Three lower bounds compared for a well between two plateaus

(a) A particle on the line has H = −d²/dx² + V with V = 36 tanh⁴x + 2 tanh²x − tanh x (ħ²/2m = 1). E₀ is its lowest energy. Bound E₀ by a solvable potential, by a factorization and by Temple's inequality.
(b) As in (a), with V = 36 tanh⁴x + 4 tanh²x − tanh x.

Bounds are rounded outwards (lower ones down, upper ones up), and energy variances are rounded up. Gaps, percentages and ratios of misses come from the rounded numbers as printed.

(a) Put t = tanh x ∈ (−1, 1), so that t′ = 1 − t² and V = 36t⁴ + 2t² − t, which tends to 39 on the left and 37 on the right.

The Rosen–Morse potential V₀ = 12t² − t has levels eₙ = 12 − (3 − n)² − (1/4)/(3 − n)² while 3 − n > √2/2, and a continuum from 11. Since
  V − V₀ + 25/36 = 36t⁴ − 10t² + 25/36 = 36(t² − 5/36)² ≥ 0
min–max gives E₀ ≥ 107/36 − 25/36 = 41/18.

For real W(x), integrating ‖ψ′ + Wψ‖² by parts gives H = A†A + U, with A = d/dx + W and U = V + W′ − W². As A†A ≥ 0, E₀ ≥ inf U, and a number lies under U if the difference can be written with no negative term. With W = bt³ + at, U = −b²t⁶ + (−2ab − 3b + 36)t⁴ + (−a² − a + 3b + 2)t² − t + a, and inf U is largest near a = 2.88 and b = 2.98. For W = 3t³ + 11t/4,
  W′ = −9t⁴ + 25t²/4 + 11/4 and W² = 9t⁶ + 33t⁴/2 + 121t²/16
  U = −9t⁶ + 21t⁴/2 + 11t²/16 − t + 11/4
  U − 5/2 = −9t⁶ + 21t⁴/2 + 11t²/16 − t + 1/4 = (t − 1/4)²[(t + 1/4)²[9(t + 1)(1 − t) + 3/8] + 485/256] + (389/4096 − 27t/512) ≥ 0
so E₀ ≥ 5/2 = 2.5.

Let E₁ be the bottom of the rest of the spectrum. The Rosen–Morse potential V₀ = 20t² − t has levels eₙ = 20 − (4 − n)² − (1/4)/(4 − n)² while 4 − n > √2/2, and a continuum from 19. Since
  V − V₀ + 9/4 = 36t⁴ − 18t² + 9/4 = 36(t² − 1/4)² ≥ 0
min–max gives E₁ ≥ 395/36 − 9/4 = 157/18 > 17/2. If E₁ ≥ ρ, then (H − E₀)(H − ρ) ≥ 0, so a state of mean energy η < ρ and variance σ² gives Temple's bounds η − σ²/(ρ − η) ≤ E₀ ≤ η.

For ψ = φ = sech⁴x, (H − 4)ψ = (36t⁴ − 18t² − t)φ. Averaging over the normalized φ², (n + 8)⟨tⁿ⁺¹⟩ = n⟨tⁿ⁻¹⟩, so ⟨t⟩ = 0, ⟨t²⟩ = 1/9, ⟨t³⟩ = 0, ⟨t⁴⟩ = 1/33, ⟨t⁵⟩ = 0, ⟨t⁶⟩ = 5/429 and ⟨t⁸⟩ = 7/1287. Then
  (ψ, (H − 4)ψ) = ⟨36t⁴ − 18t² − t⟩ = 12/11 − 2 = −10/11
  ‖(H − 4)ψ‖² = ⟨1296t⁸ − 1296t⁶ − 72t⁵ + 324t⁴ + 36t³ + t²⟩ = 1008/143 − 2160/143 + 108/11 + 1/9 = 2411/1287
so η = 4 − 10/11 = 34/11 and σ² = 2411/1287 − (10/11)² < 1.05. Thus E₀ ≥ 34/11 − 1.05/(17/2 − 34/11) = 5417/1870 > 2.896.

So 2.896 ≤ E₀ ≤ 3.091, a gap of 6.2% of the zero-point energy (3.13). Numerically (uncertified) E₀ ≈ 3.0434. On the same scale the lower bounds 2.277, 2.500 and 2.896 miss it by 24%, 17% and 4.7%, and the upper by 1.5%. Here Temple's inequality comes 0.5434/0.1474 ≈ 3.7 times closer than the factorization.

(b) Put t = tanh x ∈ (−1, 1), so that t′ = 1 − t² and V = 36t⁴ + 4t² − t, which tends to 41 on the left and 39 on the right.

The Rosen–Morse potential V₀ = 12t² − t has levels eₙ = 12 − (3 − n)² − (1/4)/(3 − n)² while 3 − n > √2/2, and a continuum from 11. Since
  V − V₀ + 4/9 = 36t⁴ − 8t² + 4/9 = 36(t² − 1/9)² ≥ 0
min–max gives E₀ ≥ 107/36 − 4/9 = 91/36.

With W = bt³ + at, U = −b²t⁶ + (−2ab − 3b + 36)t⁴ + (−a² − a + 3b + 4)t² − t + a, and inf U is largest near a = 3.11 and b = 2.90. For W = 3t³ + 3t,
  W′ = −9t⁴ + 6t² + 3 and W² = 9t⁶ + 18t⁴ + 9t²
  U = −9t⁶ + 9t⁴ + t² − t + 3
  U − 17/6 = −9t⁶ + 9t⁴ + t² − t + 1/6 = (t − 1/4)²[(1 − t)[(t + 1)[9(t + 1/4)² + 9/8] + 9/16] + 33/128] + (1/256)(t + 1)² + 37/6144 ≥ 0
so E₀ ≥ 17/6 > 2.833.

The Rosen–Morse potential V₀ = 99t²/4 − 3t/2 has levels eₙ = 99/4 − (9/2 − n)² − (9/16)/(9/2 − n)² while 9/2 − n > √3/2, and a continuum from 93/4. Since
  V − V₀ + 10/3 = 36t⁴ − 83t²/4 + t/2 + 10/3 = 36(t² − 3/10)² + (17/20)(t + 5/17)² + 101/5100 ≥ 0
min–max gives E₁ ≥ 2441/196 − 10/3 = 5363/588 > 9.

For ψ = φ = sech⁴x, (H − 4)ψ = (36t⁴ − 16t² − t)φ. Averaging over the normalized φ², (n + 8)⟨tⁿ⁺¹⟩ = n⟨tⁿ⁻¹⟩, so ⟨t⟩ = 0, ⟨t²⟩ = 1/9, ⟨t³⟩ = 0, ⟨t⁴⟩ = 1/33, ⟨t⁵⟩ = 0, ⟨t⁶⟩ = 5/429 and ⟨t⁸⟩ = 7/1287. Then
  (ψ, (H − 4)ψ) = ⟨36t⁴ − 16t² − t⟩ = 12/11 − 16/9 = −68/99
  ‖(H − 4)ψ‖² = ⟨1296t⁸ − 1152t⁶ − 72t⁵ + 256t⁴ + 32t³ + t²⟩ = 1008/143 − 1920/143 + 256/33 + 1/9 = 1919/1287
so η = 4 − 68/99 = 328/99 and σ² = 1919/1287 − (68/99)² < 1.02. Thus E₀ ≥ 328/99 − 1.02/(9 − 328/99) > 3.133.

So 3.133 ≤ E₀ ≤ 3.314, a gap of 5.5% of the zero-point energy (3.32). Numerically (uncertified) E₀ ≈ 3.2675. On the same scale the lower bounds 2.527, 2.833 and 3.133 miss it by 22%, 13% and 4.1%, and the upper by 1.4%. Here Temple's inequality comes 0.4345/0.1345 ≈ 3.2 times closer than the factorization.